30 strictly correlated electrons in a power-law cloud with a dome-shaped core

In continuous three-dimensional space, 30 electrons have a density ρ that is the sum of a part ∝ √(1 − r²/4) for r < 2, holding 3, and a part ∝ (1 + r²/36)⁻⁴, holding 27. Pairs at distance d repel with w = 1/d. V is the least mean repulsion of any plan, a joint distribution of the 30 positions with density ρ.

Bounds on V are rounded outwards (lower ones down, upper ones up), and percentages come from the printed numbers unless stated otherwise.

A first bound uses only ∫r²ρ = 3·2 + 27·36 = 978. As Σ_{i<j} d² = 30Σ|r_i|² − |Σr_i|², the mean d² of the 435 pairs is at most (2/29)·978 ≈ 67.4, and since w is falling and convex in d², V is at least 435 times w at that d²: V ≥ 52.9.

Upper bounds. The mean number N(r) within r is 1, 2, … at r = 1.01, 1.29, 1.50, 1.69, 1.87, 2.10, 2.37, 2.61, 2.83, 3.05, 3.26, 3.46, 3.67, 3.88, 4.09, 4.31, 4.54, 4.78, 5.03, 5.30, 5.60, 5.92, 6.28, 6.69, 7.18, 7.78, 8.55, 9.68, 11.7. Cut ρ into 3000 thin shells of equal weight, deal them into 100 equally likely configurations, optimize each one's angles and rotate it at random. Placing electrons at N(r) = t, 1 + t, 2 + t, … for 0 < t < 1 gives V ≤ 79.873, the zigzag t, 2 − t, 2 + t, 4 − t, 4 + t, … gives 79.834, and annealing the deal gives 79.806 (23 s).

Lower bounds. Suppose w ≥ g = u(r) + u(r′) + Σ_{l≤L} K_l(r, r′) P_l(cos θ) at all radii and mutual angles θ, where each kernel K_l is positive semidefinite. Summed over all pairs and self-pairs, its term is a sum of squared multipole moments, which average at least those of ρ (zero for l > 0). So V ≥ 29∫ρu + ½∬ρρK₀ − ½Σ∫ρK_l(r, r). A semidefinite program finds g in 22 radial splines, and interval arithmetic checks it everywhere, lowering it slightly where needed. Gaps to the best plan are relative to its repulsion:
L | unknowns | V ≥ | gap | time | g at r = r′ = 4.1
0 | 253 | 57.237 | 28% | 4 s | 0.122
1 | 506 | 74.126 | 7.1% | 8 s | 0.172 + 0.080 cos θ
2 | 759 | 77.642 | 2.7% | 14 s | 0.188 + 0.102 cos θ + 0.035 P₂
3 | 1012 | 79.187 | 0.78% | 21 s | 0.199 + 0.123 cos θ + 0.061 P₂ + 0.023 P₃
4 | 1265 | 79.566 | 0.30% | 28 s | 0.205 + 0.134 cos θ + 0.075 P₂ + 0.035 P₃ + 0.011 P₄
6 | 1771 | 79.674 | 0.17% | 49 s | 0.208 + 0.141 cos θ + 0.085 P₂ + 0.044 P₃ + 0.018 P₄ + 0.005 P₅
8 | 2277 | 79.678 | 0.16% | 77 s | 0.208 + 0.141 cos θ + 0.085 P₂ + 0.044 P₃ + 0.018 P₄ + 0.005 P₅
Terms of g under 0.0005 in size are left out.

So 79.678 ≤ V ≤ 79.806. What follows is uncertified. In the best plan, multipole fluctuations account for 2% of the unrounded gap (l = 2) and 3% (l = 3). The rest is any other l, w − g on the plan's pairs, and discretization.

The bound's derivative approximates the Kantorovich potential v = δV/δρ; a trap −v would balance the repulsion. The last three columns are averages over the best plan, for an electron at r and for the count within r:
r | N(r) | ρ | v − v(17) | r² × outward force | distance to nearest neighbour | count's variance
0.58 | 0.20 | 0.24 | 7.09 | 0.19 | 1.7 | 0.2
0.84 | 0.60 | 0.23 | 6.93 | 0.53 | 1.7 | 0.2
1.7 | 4.06 | 0.15 | 6.13 | 3.01 | 1.8 | 0.8
2.4 | 7.13 | 0.056 | 5.40 | 5.92 | 2.1 | 0.8
3.1 | 10.25 | 0.039 | 4.71 | 9.03 | 2.4 | 0.4
3.8 | 13.62 | 0.026 | 4.09 | 12.04 | 2.8 | 1.0
4.4 | 16.38 | 0.018 | 3.62 | 14.41 | 3.1 | 0.6
5.2 | 19.62 | 0.011 | 3.07 | 17.21 | 3.5 | 0.9
6.3 | 23.05 | 0.0052 | 2.44 | 20.20 | 4.2 | 1.2
7.9 | 26.18 | 0.0018 | 1.75 | 23.09 | 5.2 | 0.9
13 | 29.34 | 9.6×10⁻⁵ | 0.497 | 26.92 | 9.5 | 0.3
17 | 29.78 | 1.5×10⁻⁵ | 0 | 28.17 | 12 | 0.2

How closely the rounded series for g follow w at r = r′ = 4.1:
θ | w | L = 1 | L = 2 | L = 4 | L = 8
15° | 0.934 | 0.249 | 0.318 | 0.438 | 0.471
30° | 0.471 | 0.241 | 0.298 | 0.380 | 0.397
45° | 0.319 | 0.229 | 0.269 | 0.308 | 0.312
60° | 0.244 | 0.212 | 0.235 | 0.244 | 0.244
75° | 0.200 | 0.193 | 0.200 | 0.199 | 0.200
90° | 0.172 | 0.172 | 0.171 | 0.172 | 0.172
105° | 0.154 | 0.151 | 0.148 | 0.154 | 0.154
120° | 0.141 | 0.132 | 0.133 | 0.141 | 0.140
150° | 0.126 | 0.103 | 0.122 | 0.125 | 0.126
180° | 0.122 | 0.092 | 0.121 | 0.122 | 0.121

Each program's dual is a relaxed pair distribution. In any plan 30 + 2⟨Σ_{i<j} P_l(cos θ)⟩ is a mean square, but these distributions need to keep it nonnegative only for l ≤ L:
l | L = 1 | L = 2 | L = 4 | L = 8 | plan
1 | 0.3 | 0.1 | 0.2 | 0.2 | 0.2
2 | −394 | 1.4 | 0.9 | 0.8 | 0.9
3 | 73 | −397 | 3 | 4 | 3
4 | 337 | 302 | 6 | 6 | 5
5 | −22 | 14 | −161 | 18 | 16
6 | −212 | 285 | 200 | 28 | 35